Boundary terms in a cluster bound for the Hubbard model on the Bernal stack of honeycomb lattices at n = 1

Spin-½ electrons move on an infinite three-dimensional lattice with sites A, B, C and D in each cell. Each cell's bonds, with the far end's cell offset in brackets, are of two types:
  α (in the layers): A–B, C–D, B–A(1,0,0), D–C(1,0,0), B–A(0,1,0), D–C(0,1,0), with t = 1
  β (between layers): B–C, C–B(0,0,1), with t = 0.5
Coordination numbers are 3 for A and D, and 5 for B and C.

  H = −Σ_bonds t T_ij + Σ_sites (U/2) q_i²,

with T_ij = Σ_σ (c†_iσ c_jσ + h.c.) and q_i = n_i − 1. Here U = 16. There is n = 1 electron per site, and e is the ground-state energy per site.

Take the cluster B000 C000 D000 C010 C100, with sites numbered 1 to 5 in that order. Sites are named by position, so B100 is site B of cell (1,0,0). Which equalities between the means of equivalent operators raise its lower bound on e most, once the weights of H's own terms are optimized?

Bounds are rounded outwards (lower ones down, upper ones up). Gaps and percentages come from the printed numbers.

Averaging a ground state over the lattice's symmetries keeps its energy and gives equivalent terms equal means. The equivalent sites are A ~ D and B ~ C. So if a cluster operator h has the same total coefficient, for each type of term, as one cell of H, then 4e = ⟨h⟩, which is at least the lowest level λ of h over all sectors of particle number and Sᶻ. Particle–hole symmetry makes a chemical potential unnecessary. A cluster's means refer to the lowest state of h, or to a mixture if there are several. The cluster has the bonds α 23 34 35, β 12. Equal weights give
  h = −2(T_23 + T_34 + T_35) − T_12 + 16 q_3² + 4(q_1² + q_2² + q_4² + q_5²),
and e ≥ −0.4962. The largest sector has 100 states. Some of the means that should agree are (uncertified)
  q_1² 0.048, q_2² 0.072, q_4² 0.035;
  T_23 0.426, T_34 0.561.
The optimized weights round to
  h = −2.72 T_23 − 3.28(T_34 + T_35)/2 − T_12 + 16 q_3² − 0.14 q_1² + 13.22 q_2² + 2.92(q_4² + q_5²)/2.
With 0, 1, 2, … electrons the lowest levels are about 32.00, 14.08, 1.34, −0.43, −1.751, −1.754, −1.751, −0.43, 1.34, 14.08, 32.00. The proved minimum gives e ≥ −1.7544/4 = −0.4386.

Upper bounds come from trial states. Uncorrelated sites, filled at random so as to minimize just the on-site terms, have energy 0. A Hartree–Fock state (local spins up to 0.49, hardly any net spin) gives e ≤ −0.2007. Separate rods holding 3/4 of the bonds, in matrix-product states of bond dimension 120, give e ≤ −0.1988. A gap is the distance from a lower bound to −0.2007, relative to the energy 0.2007 gained over the uncorrelated sites.

If operators F and G are equivalent in the lattice, a multiple of F − G may be added to h, and the best one forces ⟨F⟩ = ⟨G⟩. Below, operators are averaged over the permutations generated by (4 5). We write S_i for the spin at i, X_ij = Σ_σ (c†_iσ c_jσ + h.c.)(n_i,−σ − ½), Y_ij = Σ_σ (c†_iσ c_jσ + h.c.)(n_i,−σ − n_j,−σ)² and S_ij = ½ c†_i σ c_j + h.c. (σ being the Pauli matrices). For the five types of operator whose means disagree most, among simple ones on up to three orbitals, imposing just the most violated relation gives
  S_3·S_24 − S_3·S_45, with mean 0.093: e ≥ −0.4338;
  S_3·S_4 − S_2·S_3, with mean 0.057: e ≥ −0.4371;
  S_4·S_5 − S_2·S_4, with mean 0.033: e ≥ −0.4362;
  S_2·S_45 − S_4·S_25, with mean 0.022: e ≥ −0.4366;
  Y_23 − Y_34, with mean 0.016: e ≥ −0.4339.
Each step below makes such trials and keeps the best, reoptimizing all coefficients. An arrow is a translation, and ~ another symmetry.
step | F | G | their sites | ⟨F⟩, ⟨G⟩ before | both after | lower bound | its rise as a share of the starting gap
1 | S_3·S_24 | S_3·S_45 | D000 C000 C010 ~ D000 C010 C100 | −0.082, −0.175 | −0.101 | −0.4338 | 2.0%
2 | X_45 | X_24 | C010 C100 ~ C000 C010 | 0.038, 0.010 | 0.018 | −0.4262 | 3.2%
3 | S_4·S_5 | S_2·S_4 | C010 C100 ~ C000 C010 | 0.226, 0.201 | 0.211 | −0.4253 | 0.4%
4 | S_3·S_4 | S_2·S_3 | D000 C010 ~ C000 D000 | −0.364, −0.397 | −0.375 | −0.4246 | 0.3%

At step 2 the largest mismatch, 0.063 between S_3·S_4 and S_2·S_3, would have gained 0.0020, against 0.0076 for the one kept.

Optimizing the weights of H's terms imposes 3 relations and gives −0.4386. Whole families, with P_ij = c†_i↑ c†_i↓ c_j↓ c_j↑ + h.c. and R_kij = c†_k↑ c†_k↓ (c_i↓ c_j↑ + c_j↓ c_i↑) + h.c., add to that:
family | more relations | lower bound | share of that gap closed
+ q_k² S_i·S_j | 4 | −0.4245 | 5.9%
+ q_i² q_j² | 2 | −0.4326 | 2.5%
+ P_ij | 2 | −0.4331 | 2.3%
+ q_i q_j | 2 | −0.4331 | 2.3%
+ S_k·S_ij | 2 | −0.4332 | 2.3%
+ Y_ij | 1 | −0.4339 | 2.0%
+ S_i·S_j | 2 | −0.4341 | 1.9%
+ X_ij | 2 | −0.4350 | 1.5%
+ R_kij | 2 | −0.4357 | 1.2%
+ q_k T_ij | 2 | −0.4358 | 1.2%
+ q_k² T_ij | 2 | −0.4370 | 0.7%
+ the families on up to two orbitals together | 11 | −0.4249 | 5.8%
+ the families on up to three orbitals together | 23 | −0.4232 | 6.5%
The first eight families' largest mismatches at the optimized weights are q_4² S_3·S_5 0.001 against q_2² S_3·S_4 −0.008; q_4² q_5² 0.013 against q_2² q_4² 0.003; P_24 −0.002 against P_45 −0.013; q_2 q_4 −0.002 against q_4 q_5 −0.013; S_3·S_24 −0.082 against S_3·S_45 −0.175; Y_23 0.470 against Y_34 0.454; S_3·S_4 −0.351 against S_2·S_3 −0.408; X_45 0.030 against X_24 0.014.
The last row took 0.3 s from a warm start, and the four chosen relations reach 91% of its gain over their starting point.

The gap 0.2225 of the best bound splits among the terms of H by the difference of their uncertified means:
term | coefficient per site | mean in the bound | in the best trial state | part of the gap
q_i² on A and D | 4 | 0.066 | 0.023 | −0.172
q_i² on B and C | 4 | 0.041 | 0.027 | −0.056
T_ij on α bonds | −1.5 | 0.494 | 0.245 | 0.374
T_ij on β bonds | −0.25 | 0.429 | 0.122 | 0.077

Result: −0.4232 ≤ e ≤ −0.2007, a gap of 111%. The lower bound comes from adding the families on up to three orbitals together, by a separate certificate that is not shown.